Which solvable potential comes closest to a Klapisch-type model potential?

In the continuum in three dimensions, H = −½∇² + V(r) in atomic units, with V(r) = −(1 + 10e^(−4r) + 2r e^(−2r))/r. With n radial nodes, bound the levels (n = 0, ℓ = 0), (n = 0, ℓ = 1), (n = 0, ℓ = 2) and (n = 2, ℓ = 0) by pointwise comparison with solvable potentials. Errors, in brackets, are relative to the binding energy.

Bounds are rounded outwards (lower ones down, upper ones up). Errors and the gap come from the printed numbers.

Let U be V plus the centrifugal term. If U − W ≥ c everywhere, min–max puts each level above c plus W's level, and U − W ≤ c puts it below. Each c is proved in interval arithmetic, for rounded parameters. Only some of the forms tried are listed. On each side the last is the best, leaving aside any that barely improves on a simpler one. Errors are measured from the middle of the node count's interval.

For n = 0, ℓ = 0, U = −(1 + 10e^(−4r) + 2r e^(−2r))/r, and a validated node count gives −31.048 < E < −31.047.
- The Kratzer form, W = ½[s(s − 1)/r² − b/r], has the level ½[−b²/(2n + 2s)²]. With s = 0.87 and b = 16.4: W = −0.05655/r² − 8.2/r and U − W ≥ 0, tightest at r ≈ 0.042 and ∞. Adding ½[−(16.4/1.74)²] ≈ −44.42 gives E ≥ −44.5 (43%).
- The Eckart form, W = ½[s(s − 1)α²/sinh²(αr) − bα coth(αr)], has the level ½[−b²/(2n + 2s)² − α²(n + s)²] if b > 2α(n + s)². With α = 3.8, s = 1 and b = 22: W = −41.8 coth(3.8r) and U − W ≥ 36.358, tightest at r ≈ 0.17. Adding ½[−(22/2)² − 3.8²] ≈ −67.720 gives E ≥ −31.37 (1.0%).
- Coulomb, with s = 1 and b = 20.9: W = −10.45/r and U − W ≤ 25.84, tightest at r ≈ 0.097. Adding ½[−(20.9/2)²] ≈ −54.60 gives E ≤ −28.7 (7.6%).
- Eckart, with α = 3, s = 1 and b = 21.6: W = −32.4 coth(3r) and U − W ≤ 32.613, tightest at r ≈ 0.083. Adding ½[−(21.6/2)² − 3²] ≈ −62.820 gives E ≤ −30.20 (2.7%).
- From above, the search found no gain from moving s away from 1 in the Coulomb form.
The gap is 3.8%. This is how far the two best curves lie from U:
r | 0.027 | 0.064 | 0.13 | 0.23 | 0.38
probability inside r | 2% | 15% | 50% | 84% | 98%
Eckart, below | 1.09 | 0.55 | 0.06 | 0.13 | 1.05
Eckart, above | 3.13 | 0.14 | 0.33 | 1.37 | 2.15

For n = 0, ℓ = 1, U = −(1 + 10e^(−4r) + 2r e^(−2r))/r + 1/r², and a validated node count gives −0.1705 < E < −0.1704.
- Eckart, with α = 1.2, s = 1.17 and b = 3.66: W = 0.143208/sinh²(1.2r) − 2.196 coth(1.2r) and U − W ≥ 1.9392, tightest at r ≈ 0.29 and 2.0. Adding ½[−(3.66/2.34)² − 1.404²] ≈ −2.2088 gives E ≥ −0.270 (58%).
- The oscillator form, W = ½[s(s − 1)/r² + b²r²], has the level ½[b(4n + 2s + 1)]. With s = 2 and b = 0.0627: W = 1/r² + 0.001965645r² and U − W ≤ −0.2367, tightest at r ≈ 6.3. Adding ½[0.0627·5] ≈ 0.1568 gives E ≤ −0.079 (54%).
- Coulomb, with s = 2 and b = 2.05: W = 1/r² − 1.025/r and U − W ≤ 0.0056, tightest at r ≈ 3.9. Adding ½[−(2.05/4)²] ≈ −0.1313 gives E ≤ −0.125 (27%).

For n = 0, ℓ = 2, U = −(1 + 10e^(−4r) + 2r e^(−2r))/r + 3/r², and a validated node count gives −0.055698 < E < −0.055697.
- Kratzer, with s = 2.52 and b = 1.49: W = 1.9152/r² − 0.745/r and U − W ≥ −0.01499, tightest at r ≈ 8.5. Adding ½[−(1.49/5.04)²] ≈ −0.04370 gives E ≥ −0.0587 (5.4%).
- The Pöschl–Teller form, W = ½[α²s(s − 1)/sinh²(αr) − α²b(b + 1) sech²(αr)], has the level ½[−α²(b − s − 2n)²] if b > s + 2n. With α = 0.11, s = 1.96 and b = 3.51: W = 0.01138368/sinh²(0.11r) − 0.095772105 sech²(0.11r) and U − W ≥ −0.04249, tightest at r ≈ 5.3 and 13. Adding ½[−(0.11·1.55)²] ≈ −0.01454 gives E ≥ −0.0571 (2.5%).
- Oscillator, with s = 3 and b = 0.023: W = 3/r² + 0.0002645r² and U − W ≤ −0.12131, tightest at r ≈ 12. Adding ½[0.023·7] ≈ 0.08050 gives E ≤ −0.0408 (27%).
- Pöschl–Teller, with α = 0.078, s = 3 and b = 6.88: W = 0.018252/sinh²(0.078r) − 0.1649202048 sech²(0.078r) and U − W ≤ 0.00009, tightest at r ≈ 10 and ∞. Adding ½[−(0.078·3.88)²] ≈ −0.04580 gives E ≤ −0.0457 (18%).
- Coulomb, with s = 3 and b = 2: W = 3/r² − 1/r and U − W ≤ 0, tightest at r = ∞. Adding ½[−(2/6)²] ≈ −0.055556 gives E ≤ −0.05555 (0.26%).

For n = 2, ℓ = 0, U = −(1 + 10e^(−4r) + 2r e^(−2r))/r, and a validated node count gives −0.1431 < E < −0.1430.
- Eckart, with α = 0.99, s = 0.85 and b = 16.8: W = −0.062481375/sinh²(0.99r) − 8.316 coth(0.99r) and U − W ≥ 8.0071, tightest at r ≈ 0.053 and 2.7. Adding ½[−(16.8/5.7)² − 2.8215²] ≈ −8.3239 gives E ≥ −0.317 (122%).
- Coulomb, with s = 1 and b = 2: W = −1/r and U − W ≤ 0, tightest at r = ∞. Adding ½[−(2/6)²] ≈ −0.0556 gives E ≤ −0.055 (62%).

By these comparisons, the step from (n = 0, ℓ = 1) up to (n = 2, ℓ = 0) is between −0.20 and 0.22, which leaves their order open.